The curvature of the energy in N for atoms coupled to cavities on an open chain of four sites

The bonds ⟨ij⟩ are 1–2, 2–3, 3–4. N bosonic excitations hop by −Σ t(bᵢ†bⱼ + bⱼ†bᵢ). On sites 1 and 4 a two-level atom holds at most one, at energy δ, and elsewhere a cavity holds any number, at energy 0. With E(N) the lowest eigenvalue, is G = E(N + 1) + E(N − 1) − 2E(N) positive?
  (a) N = 2; t = 1; δ = −2
  (b) N = 2; t = 2; δ = −3

Bounds are rounded outwards (lower ones down, upper ones up). Percentages come from the rounded numbers as printed.

(a) Take N = 1. Use the symmetric wavefunction ψ of the N positions, labelled by the sites' occupations. A hop from a site with n bosons then carries a factor n. No off-diagonal element is positive, so by Perron–Frobenius some ground state is nonnegative and has every symmetry. Up to the site permutation (1 4)(2 3), the amplitudes (with their weights) are ψ₁ on 1000 (2), ψ₂ on 0100 (2). The weight w counts the configurations that share an amplitude, times N!/Π nᵢ!. H is symmetric for the squared norm Σ wψ², and ⟨H⟩ = Σ wψ(Hψ)/Σ wψ². On the amplitudes, H acts as
  (Hψ)₁ = −2ψ₁ − ψ₂
  (Hψ)₂ = −ψ₁ − ψ₂
For any positive ψ, the lowest level is a weighted average of the entry-by-entry ratios Hψ/ψ, as the overlap of ψ with that nonnegative ground state shows. So the least ratio is a lower bound (Barta), while ⟨H⟩ is an upper bound. ψ = (21, 13) gives Hψ = (−55, −34), with ratios of about −2.62, −2.62. The least gives E(1) ≥ −55/21 ≥ −2.6191, and ⟨H⟩ = (−2310 − 884)/(882 + 338) = −1597/610 ≤ −2.6180.

Take N = 2. The amplitudes (with their weights) are ψ₁ on 1100 (4), ψ₂ on 1010 (4), ψ₃ on 1001 (2), ψ₄ on 0200 (2), ψ₅ on 0110 (2). Now
  (Hψ)₁ = −2ψ₁ − ψ₂ − ψ₄
  (Hψ)₂ = −ψ₁ − 2ψ₂ − ψ₃ − ψ₅
  (Hψ)₃ = −2ψ₂ − 4ψ₃
  (Hψ)₄ = −2ψ₁ − 2ψ₅
  (Hψ)₅ = −2ψ₂ − 2ψ₄
ψ = (9, 19, 37, 8, 11) gives Hψ = (−45, −95, −186, −40, −54), with ratios of about −5, −5, −5.03, −5, −4.91. The least gives E(2) ≥ −186/37 ≥ −5.0271, and ⟨H⟩ = (−1620 − 7220 − 13764 − 640 − 1188)/(324 + 1444 + 2738 + 128 + 242) = −6108/1219 ≤ −5.0106.

Take N = 3. The amplitudes (with their weights) are ψ₁ on 1200 (6), ψ₂ on 1110 (12), ψ₃ on 1101 (12), ψ₄ on 1020 (6), ψ₅ on 0300 (2), ψ₆ on 0210 (6). Now
  (Hψ)₁ = −2ψ₁ − 2ψ₂ − ψ₅
  (Hψ)₂ = −ψ₁ − 2ψ₂ − ψ₃ − ψ₄ − ψ₆
  (Hψ)₃ = −ψ₂ − 5ψ₃ − ψ₄
  (Hψ)₄ = −2ψ₂ − 2ψ₃ − 2ψ₄ − ψ₆
  (Hψ)₅ = −3ψ₁ − 3ψ₆
  (Hψ)₆ = −2ψ₂ − ψ₄ − ψ₅ − 2ψ₆
ψ = (9, 14, 22, 19, 11, 13) gives Hψ = (−57, −91, −143, −123, −66, −84), with ratios of about −6.33, −6.5, −6.5, −6.47, −6, −6.46. The least gives E(3) ≥ −13/2 = −6.5, and ⟨H⟩ = (−3078 − 15288 − 37752 − 14022 − 1452 − 6552)/(486 + 2352 + 5808 + 2166 + 242 + 1014) ≤ −6.4753.

Hence G ≥ −6.5 − 2.6191 − 2·(−5.0106) = 0.9021 and G ≤ −6.4753 − 2.618 − 2·(−5.0271) = 0.9609, a range of 6.3% of the uncertified numerical value 0.927. So G > 0, and at any chemical potential μ strictly between −2.3915 and −1.4894, E − μN is lower at N = 2 than at 1 or 3.

(b) Take N = 1. Up to the site permutation (1 4)(2 3), the amplitudes (with their weights) are ψ₁ on 1000 (2), ψ₂ on 0100 (2). Now
  (Hψ)₁ = −3ψ₁ − 2ψ₂
  (Hψ)₂ = −2ψ₁ − 2ψ₂
ψ = (32, 25) gives Hψ = (−146, −114), with ratios of about −4.56, −4.56. The least gives E(1) ≥ −73/16 = −4.5625, and ⟨H⟩ = (−9344 − 5700)/(2048 + 1250) = −7522/1649 ≤ −4.5615.

Take N = 2. The amplitudes (with their weights) are ψ₁ on 1100 (4), ψ₂ on 1010 (4), ψ₃ on 1001 (2), ψ₄ on 0200 (2), ψ₅ on 0110 (2). Now
  (Hψ)₁ = −3ψ₁ − 2ψ₂ − 2ψ₄
  (Hψ)₂ = −2ψ₁ − 3ψ₂ − 2ψ₃ − 2ψ₅
  (Hψ)₃ = −4ψ₂ − 6ψ₃
  (Hψ)₄ = −4ψ₁ − 4ψ₅
  (Hψ)₅ = −4ψ₂ − 4ψ₄
ψ = (14, 24, 36, 15, 18) gives Hψ = (−120, −208, −312, −128, −156), with ratios of about −8.57, −8.67, −8.67, −8.53, −8.67. The least gives E(2) ≥ −26/3 ≥ −8.6667, and ⟨H⟩ = (−6720 − 19968 − 22464 − 3840 − 5616)/(784 + 2304 + 2592 + 450 + 648) ≤ −8.6467.

Take N = 3. The amplitudes (with their weights) are ψ₁ on 1200 (6), ψ₂ on 1110 (12), ψ₃ on 1101 (12), ψ₄ on 1020 (6), ψ₅ on 0300 (2), ψ₆ on 0210 (6). Now
  (Hψ)₁ = −3ψ₁ − 4ψ₂ − 2ψ₅
  (Hψ)₂ = −2ψ₁ − 3ψ₂ − 2ψ₃ − 2ψ₄ − 2ψ₆
  (Hψ)₃ = −2ψ₂ − 8ψ₃ − 2ψ₄
  (Hψ)₄ = −4ψ₂ − 4ψ₃ − 3ψ₄ − 2ψ₆
  (Hψ)₅ = −6ψ₁ − 6ψ₆
  (Hψ)₆ = −4ψ₂ − 2ψ₄ − 2ψ₅ − 4ψ₆
ψ = (21, 31, 39, 40, 29, 34) gives Hψ = (−245, −361, −454, −468, −330, −398), with ratios of about −11.67, −11.65, −11.64, −11.7, −11.38, −11.71. The least gives E(3) ≥ −199/17 ≥ −11.7059, and ⟨H⟩ = (−30870 − 134292 − 212472 − 112320 − 19140 − 81192)/(2646 + 11532 + 18252 + 9600 + 1682 + 6936) ≤ −11.6546.

Hence G ≥ −11.7059 − 4.5625 − 2·(−8.6467) = 1.025 and G ≤ −11.6546 − 4.5615 − 2·(−8.6667) = 1.1173, a range of 8.6% of the numerical value 1.078. So G > 0, and at any chemical potential μ strictly between −4.0842 and −3.0592, E − μN is lower at N = 2 than at 1 or 3.